Local energies for Rydberg atoms with blockade on a graph of eight sites and 13 bonds

The bonds ⟨ij⟩ are 1–2, 2–3, 2–4, 2–5, 2–6, 2–7, 2–8, 4–7, 4–8, 5–6, 5–8, 6–8, 7–8. Each atom is 0 or 1 (excited, at energy δ), and bonded atoms are never both excited. Each allowed flip has amplitude −g. Enclose the lowest eigenvalue E₀ for
  (a) g = 1; δ = 1
  (b) g = 3; δ = −4

Bounds are rounded outwards (lower ones down, upper ones up). Percentages come from the rounded numbers as printed.

(a) No off-diagonal element is positive, so by Perron–Frobenius some ground state is nonnegative and has every symmetry. Up to the site permutations (4 5 7 6), (1 3) and (4 7), the amplitudes (with their weights) are ψ₁ on 00000000 (1), ψ₂ on 10000000 (2), ψ₃ on 01000000 (1), ψ₄ on 00010000 (4), ψ₅ on 00000001 (1), ψ₆ on 10100000 (1), ψ₇ on 10010000 (8), ψ₈ on 10000001 (2), ψ₉ on 00011000 (4), ψ₁₀ on 10110000 (4), ψ₁₁ on 10100001 (1), ψ₁₂ on 10011000 (8), ψ₁₃ on 10111000 (4). The weight w counts the configurations that share an amplitude. H is symmetric for the squared norm Σ wψ², and ⟨H⟩ = Σ wψ(Hψ)/Σ wψ². On the amplitudes, H acts as
  (Hψ)₁ = −2ψ₂ − ψ₃ − 4ψ₄ − ψ₅
  (Hψ)₂ = −ψ₁ + ψ₂ − ψ₆ − 4ψ₇ − ψ₈
  (Hψ)₃ = −ψ₁ + ψ₃
  (Hψ)₄ = −ψ₁ + ψ₄ − 2ψ₇ − 2ψ₉
  (Hψ)₅ = −ψ₁ + ψ₅ − 2ψ₈
  (Hψ)₆ = −2ψ₂ + 2ψ₆ − 4ψ₁₀ − ψ₁₁
  (Hψ)₇ = −ψ₂ − ψ₄ + 2ψ₇ − ψ₁₀ − 2ψ₁₂
  (Hψ)₈ = −ψ₂ − ψ₅ + 2ψ₈ − ψ₁₁
  (Hψ)₉ = −2ψ₄ + 2ψ₉ − 2ψ₁₂
  (Hψ)₁₀ = −ψ₆ − 2ψ₇ + 3ψ₁₀ − 2ψ₁₃
  (Hψ)₁₁ = −ψ₆ − 2ψ₈ + 3ψ₁₁
  (Hψ)₁₂ = −2ψ₇ − ψ₉ + 3ψ₁₂ − ψ₁₃
  (Hψ)₁₃ = −2ψ₁₀ − 2ψ₁₂ + 4ψ₁₃
The row sums are −8, −6, 0, −4, −2, −5, −3, −1, −2, −2, 0, −1, 0, so E₀ ≥ −8 (Gershgorin).

For any positive ψ, the lowest level is a weighted average of the entry-by-entry ratios Hψ/ψ, as the overlap of ψ with that nonnegative ground state shows. So the least ratio is a lower bound (Barta), while ⟨H⟩ is an upper bound. ψ = (6, 4, 2, 3, 2, 3, 2, 2, 2, 2, 1, 1, 1) gives Hψ = (−24, −15, −4, −11, −8, −11, −7, −3, −4, −3, −4, −4, −2), with ratios of about −4, −3.75, −2, −3.67, −4, −3.67, −3.5, −1.5, −2, −1.5, −4, −4, −2. The least gives E₀ ≥ −4, and ⟨H⟩ = (−144 − 120 − 8 − 132 − 16 − 33 − 112 − 12 − 32 − 24 − 4 − 32 − 8)/(36 + 32 + 4 + 36 + 4 + 9 + 32 + 8 + 16 + 16 + 1 + 8 + 4) = −677/206 ≤ −3.2864.

ψ = (14, 9, 3, 6, 5, 6, 4, 3, 3, 3, 2, 2, 2) gives Hψ = (−50, −30, −11, −22, −15, −20, −14, −10, −10, −9, −6, −7, −2), with ratios of about −3.57, −3.33, −3.67, −3.67, −3, −3.33, −3.5, −3.33, −3.33, −3, −3, −3.5, −1. The least gives E₀ ≥ −11/3 ≥ −3.6667, and ⟨H⟩ = (−700 − 540 − 33 − 528 − 75 − 120 − 448 − 60 − 120 − 108 − 12 − 112 − 16)/(196 + 162 + 9 + 144 + 25 + 36 + 128 + 18 + 36 + 36 + 4 + 32 + 16) = −1436/421 ≤ −3.4109.

Hence −3.6667 ≤ E₀ ≤ −3.4109, a gap of 7.5% of the trial energy's depth below the best unsymmetrized configuration (at 0). Numerically (uncertified) E₀ ≈ −3.4426, so the lower bound has 88% of the slack.

(b) Now
  (Hψ)₁ = −6ψ₂ − 3ψ₃ − 12ψ₄ − 3ψ₅
  (Hψ)₂ = −3ψ₁ − 4ψ₂ − 3ψ₆ − 12ψ₇ − 3ψ₈
  (Hψ)₃ = −3ψ₁ − 4ψ₃
  (Hψ)₄ = −3ψ₁ − 4ψ₄ − 6ψ₇ − 6ψ₉
  (Hψ)₅ = −3ψ₁ − 4ψ₅ − 6ψ₈
  (Hψ)₆ = −6ψ₂ − 8ψ₆ − 12ψ₁₀ − 3ψ₁₁
  (Hψ)₇ = −3ψ₂ − 3ψ₄ − 8ψ₇ − 3ψ₁₀ − 6ψ₁₂
  (Hψ)₈ = −3ψ₂ − 3ψ₅ − 8ψ₈ − 3ψ₁₁
  (Hψ)₉ = −6ψ₄ − 8ψ₉ − 6ψ₁₂
  (Hψ)₁₀ = −3ψ₆ − 6ψ₇ − 12ψ₁₀ − 6ψ₁₃
  (Hψ)₁₁ = −3ψ₆ − 6ψ₈ − 12ψ₁₁
  (Hψ)₁₂ = −6ψ₇ − 3ψ₉ − 12ψ₁₂ − 3ψ₁₃
  (Hψ)₁₃ = −6ψ₁₀ − 6ψ₁₂ − 16ψ₁₃
The row sums are −24, −25, −7, −19, −13, −29, −23, −17, −20, −27, −21, −24, −28, so E₀ ≥ −29.

ψ = (2, 3, 1, 2, 1, 5, 3, 2, 2, 5, 2, 3, 5) gives Hψ = (−48, −75, −10, −44, −22, −124, −72, −34, −46, −123, −51, −75, −128), with ratios −24, −25, −10, −22, −22, −24.8, −24, −17, −23, −24.6, −25.5, −25, −25.6. The least gives E₀ ≥ −128/5 = −25.6, and ⟨H⟩ = (−96 − 450 − 10 − 352 − 22 − 620 − 1728 − 136 − 368 − 2460 − 102 − 1800 − 2560)/(4 + 18 + 1 + 16 + 1 + 25 + 72 + 8 + 16 + 100 + 4 + 72 + 100) ≤ −24.4942.

ψ = (5, 9, 1, 5, 2, 15, 9, 3, 5, 15, 5, 9, 16) gives Hψ = (−123, −213, −19, −119, −41, −369, −213, −72, −124, −375, −123, −225, −400), with ratios of about −24.6, −23.67, −19, −23.8, −20.5, −24.6, −23.67, −24, −24.8, −25, −24.6, −25, −25. The least gives E₀ ≥ −25, and ⟨H⟩ = (−615 − 3834 − 19 − 2380 − 82 − 5535 − 15336 − 432 − 2480 − 22500 − 615 − 16200 − 25600)/(25 + 162 + 1 + 100 + 4 + 225 + 648 + 18 + 100 + 900 + 25 + 648 + 1024) ≤ −24.6463.

Hence −25 ≤ E₀ ≤ −24.6463, a gap of 4.1% of the trial energy's depth below the best unsymmetrized configuration (at −16). Numerically E₀ ≈ −24.6778, so the lower bound has 91% of the slack.